Cutting a 16-site piece of the square lattice into fragments: lower bounds in the Hubbard model

The sites, with one orbital each, lie on a square grid:

 1   2
 3   4   5   6   7   8   9  10
11  12          13  14  15  16

The 20 nearest-neighbour bonds are 1–2, 3–4–…–10, 11–12, 13–14–15–16, 1–3, 2–4, 3–11, 4–12, 7–13, 8–14, 9–15 and 10–16. The Hamiltonian is H = −t Σ hᵢⱼ + U Σ nᵢ↑nᵢ↓, where hᵢⱼ = Σσ (c†ᵢσ cⱼσ + h.c.) hops along a bond. Here t = 1 and U = 3, so energies are in units of t.

We bound E₀, the lowest energy of this finite lattice model with 16 electrons, using interacting pieces of at most six sites.

Bounds are rounded outwards (lower ones down, upper ones up), unless marked “about”. Gaps and percentages come from the printed numbers.

From above, the best determinant found, which breaks spin symmetry with |n↑ − n↓| up to 0.71, gives −10.612 and a matrix-product state of bond dimension 200 gives E₀ ≤ −11.953, with a hopping energy of −18.4. For a lower bound, put xᵢ = nᵢ − 1 and qᵢ = xᵢ²/2. Since Σxᵢ = 0, the on-site terms equal 3Σqᵢ. If H is cut into pieces, E₀ is at least the sum of their lowest eigenvalues, each taken over all electron numbers N and spins S (Anderson's bound).

Start with the bonds. Each term is shared equally among those of the 20 pieces that contain it. Like pieces share a row.

piece | how many | N, S | energy ≥
−h₁₂ + (3/2)(q₁ + q₂) | 4 | 2, 0 | −1.38601
−h₁₃ + (3/2)q₁ + q₃ | 7 | 2, 0 | −1.47039
−h₂₄ + (3/2)q₂ + (3/4)q₄ | 3 | 2, 0 | −1.51510
−h₃₄ + q₃ + (3/4)q₄ | 1 | 2, 0 | −1.60980
−h₇₈ + q₇ + q₈ | 5 | 2, 0 | −1.56156

So E₀ ≥ −4×1.38601 − 7×1.47039 − 3×1.51510 − 1.60980 − 5×1.56156 = −29.79967. The pieces' ground states disagree: ⟨q₃⟩ is 0.175 in {1, 3} but 0.197 in {3, 4} (the symmetry-averaged trial state has 0.130). Moving a little of a term to the piece where it contributes the higher energy raises the sum.

The next table tunes the shares, then adds a free-electron piece that spans the whole graph (its minimum is −Σ|one-electron levels|), and then lets overlapping pieces trade terms Sᵢ·Sⱼ, xᵢxⱼ and longer hops that cancel in the sum. A linking piece is a bond that those rings miss, with its neighbours if that makes at most six.

pieces | how many | sites in each | equal | tuned | free piece | trades | gap/hopping energy | seconds
bonds | 20 | 2 | −29.80 | −29.77 | −18.71 | −18.71 | 37% | 2.0
stars (a site and its neighbours) | 16 | 3–5 | −17.64 | −15.58 | −15.19 | −15.07 | 17% | 4.5
connected triples | 33 | 3 | −20.27 | −18.74 | −16.25 | −16.24 | 23% | 7.5
squares with linking pieces | 8 | 4–6 | −15.95 | −14.65 | −14.35 | −14.02 | 11% | 7.1
connected sets of four | 48 | 4 | −19.34 | −14.09 | −14.09 | −13.64 | 9.2% | 27
fused squares (joined in pairs where they share a bond) with linking pieces | 6 | 4–6 | −14.84 | −13.12 | −13.12 | −12.83 | 4.8% | 18

For the fused squares with linking pieces, the three steps remove 60%, 0% and 10% of the equal shares' gap. The connected sets of four end above the squares with linking pieces, although the latter have up to six sites. Without the free piece, the tuned bonds do worse than simply dropping U, which gives about −21.17.

Here is a whole certificate on the fused squares with linking pieces, with the shares from the column “tuned” rounded. One piece is left with no terms. A piece's slack is its mean in the trial state less its bound.

piece | copies | N, S | energy ≥ | slack
−(h₁₂ + h₁₃ + h₃,₁₁ + h₁₁,₁₂) − 0.5(h₂₄ + h₄,₁₂) − 0.8h₃₄ + 3(q₁ + q₃ + q₁₁) + 2.7(q₂ + q₁₂) − 0.6q₄ | 1 | 5, 1/2 or 7, 1/2 | −3.717 | 0.084
−0.5(h₂₄ + h₄,₁₂) − 0.2h₃₄ − h₄₅ − 0.4h₅₆ + 0.3(q₂ + q₁₂) + 3.6q₄ + 2.3q₅ + 0.2q₆ | 1 | 6, 1 | −1.721 | 0.273
−0.6h₅₆ − h₆₇ − 0.3h₇₈ − 0.4h₇,₁₃ + 0.7q₅ + 2.8q₆ + 2.2q₇ + 0.2q₁₃ | 1 | 5, 1/2 | −1.778 | 0.299
−0.7(h₇₈ + h₁₄,₁₅) − 0.6h₇,₁₃ − 0.5h₈₉ − (h₈,₁₄ + h₁₃,₁₄) − 0.2h₉,₁₅ + 0.8q₇ + 3.1q₈ + 2.8q₁₃ + 3.4q₁₄ + 0.5q₁₅ | 1 | 6, 0 | −3.005 | 0.367
−0.5h₈₉ − (h₉,₁₀ + h₁₀,₁₆ + h₁₅,₁₆) − 0.8h₉,₁₅ − 0.3h₁₄,₁₅ − 0.1q₈ + 3(q₉ + q₁₀ + q₁₆) − 0.4q₁₄ + 2.5q₁₅ | 1 | 5, 1/2 or 7, 1/2 | −2.933 | 0.177

So E₀ ≥ −3.717 − 1.721 − 1.778 − 3.005 − 2.933 = −13.154. The slacks add up to 1.200, which is this certificate's gap up to rounding, and 31% of that lies in the piece on {7, 8, 9, 13, 14, 15}. The best entry in the table of all the cuts gives −12.83 ≤ E₀ ≤ −11.953.